Effective mass along ∇y from the ground state's density, in a body-centred orthorhombic lattice with space group Ibca

In the infinite continuum, H = −∇² + (∇²√ρ)/√ρ has ground state √ρ, where

ρ = 1 + 0.6 C₁ + 0.9 C₂
C₁ = sin 2x cos y sin z
C₂ = sin x sin 2y cos z

The coordinates are the phases of the reciprocal basis vectors, in which ∇² = ∂x² + 1.5∂y² + 2∂z². For small k along ∇y the lowest band is φ|k|². Bound φ = m/m*, which is also a mean-field condensate's superfluid fraction at this density.

Bounds are rounded outwards (lower ones down, upper ones up). Percentages come from the printed numbers.

For periodic u, the state √ρ exp(iκ(y + u)) has energy κ²J, where J = ⟨ρ|∇(y + u)|²⟩ is a mean over the cell. The best u is exact to order κ², so φ = min J/1.5. Subdividing the cell proves 0.09 ≤ ρ ≤ 1.91, so φ ≥ 0.09. By Cauchy–Schwarz, any conserved current also gives a lower bound. A uniform one gives φ ≥ 1/⟨1/ρ⟩ ≥ 0.78, and straight streamlines (Leggett) the mean of each line's harmonic mean, φ ≥ 0.81. At fixed y, ρ averages to 1, so no u(y) improves on φ ≤ 1.

Any u has a residual r = ∇·ρ∇(y + u), and correcting it would lower J by exactly ⟨r (−∇·ρ∇)⁻¹ r⟩. Replacing ρ there by its extremes puts the minimum between J − R/0.09 and J − R/1.91, where R = ⟨r (−∇²)⁻¹ r⟩. These 14 waves are needed, with −∇²f = tf:

wave | t | mean square
f₁ = sin 2x sin y sin z | 7.5 | 1/8
f₂ = sin x cos 2y cos z | 9 | 1/8
f₃ = sin 2y | 6 | 1/2
f₄ = cos x cos y sin 2z | 10.5 | 1/8
f₅ = sin 2y cos 2z | 14 | 1/4
f₆ = cos 3x cos y sin 2z | 18.5 | 1/8
f₇ = cos 4x sin 2y | 22 | 1/4
f₈ = cos x cos 3y sin 2z | 22.5 | 1/8
f₉ = sin 4y | 24 | 1/2
f₁₀ = cos 2x sin 4y | 28 | 1/4
f₁₁ = cos 4x sin 2y cos 2z | 30 | 1/8
f₁₂ = cos 3x cos 3y sin 2z | 30.5 | 1/8
f₁₃ = sin 4y cos 2z | 32 | 1/4
f₁₄ = cos 2x sin 4y cos 2z | 36 | 1/8

∇y·∇C₁ = −1.5 f₁ and ∇y·∇C₂ = 3 f₂. So u = 0 has r = −0.9 f₁ + 2.7 f₂ and R = 0.9²×(1/8)/7.5 + 2.7²×(1/8)/9 ≈ 0.11475, giving 0.150 ≤ φ ≤ 0.960, which gains nothing from below. Next vary u in f₁ and f₂.

−∇·(C₁∇f₁) = (3/8) f₃ − (7/8) f₅ − (11/8) f₇ + (15/8) f₁₁
−∇·(C₂∇f₁) = (9/16) f₄ − (17/16) f₆ − (21/16) f₈ + (29/16) f₁₂
−∇·(C₁∇f₂) = (3/4) f₄ − (5/4) f₆ + (3/2) f₈ − 2 f₁₂
−∇·(C₂∇f₂) = (3/2) f₉ − (7/4) f₁₀ + 2 f₁₃ − (9/4) f₁₄

With coefficients c₁ and c₂, J = 1.5 + 0.225 c₁ − 0.675 c₂ + 0.9375 c₁² + 1.125 c₂². Near its minimum, u = −0.12 f₁ + 0.3 f₂ has J ≈ 1.3853 and
r = 0.027 f₃ − 0.07425 f₄ − 0.063 f₅ + 0.11025 f₆ − 0.099 f₇ − 0.41175 f₈ − 0.405 f₉ + 0.4725 f₁₀ + 0.135 f₁₁ + 0.55575 f₁₂ − 0.54 f₁₃ + 0.6075 f₁₄.
Then R ≈ 0.0116 (its largest parts being 29% from f₉, 20% from f₁₃ and 17% from f₁₀), so 0.837 ≤ φ ≤ 0.920. The best u has the symmetry of ∇y·∇ρ, and all such waves up to a cutoff give:

symmetrized waves in u | J/1.5 ≤ | φ ≥ | φ ≤ | width/(1 − φ) | time
4 with t ≤ 9 | 0.924 | 0.837 | 0.920 | 95% | 1 ms
9 with t ≤ 17 | 0.924 | 0.838 | 0.920 | 93% | 0.8 ms
22 with t ≤ 27 | 0.921 | 0.862 | 0.918 | 64% | 1 ms
49 with t ≤ 48 | 0.915 | 0.899 | 0.914 | 17% | 1 ms
108 with t ≤ 79.5 | 0.9129 | 0.9090 | 0.9128 | 4.3% | 3 ms
238 with t ≤ 134.5 | 0.91243 | 0.91138 | 0.91238 | 1.1% | 5 ms
527 with t ≤ 228 | 0.91227 | 0.91211 | 0.91226 | 0.17% | 13 ms

So 1.09617 ≤ m*/m ≤ 1.09636. The table's percentages take 1 − φ as 0.08774. Second order in ρ − 1 gives 1 − 0.11475/1.5, which is provably too high, by about 13% of 1 − φ. Along ∇x, φ lies in [0.9616, 0.9617], so that direction is lighter. Along ∇z, φ lies in [0.9618, 0.9620], so that direction is lighter.

Changing the modulation gives:

ρ | second order | certified φ
1 + 0.3 C₁ + 0.45 C₂ | 0.9809 | [0.9803, 0.9804]
1 + 0.9 C₂ | 0.9325 | [0.9240, 0.9242]
1 + 0.6 C₁ | 0.9910 | [0.9907, 0.9908]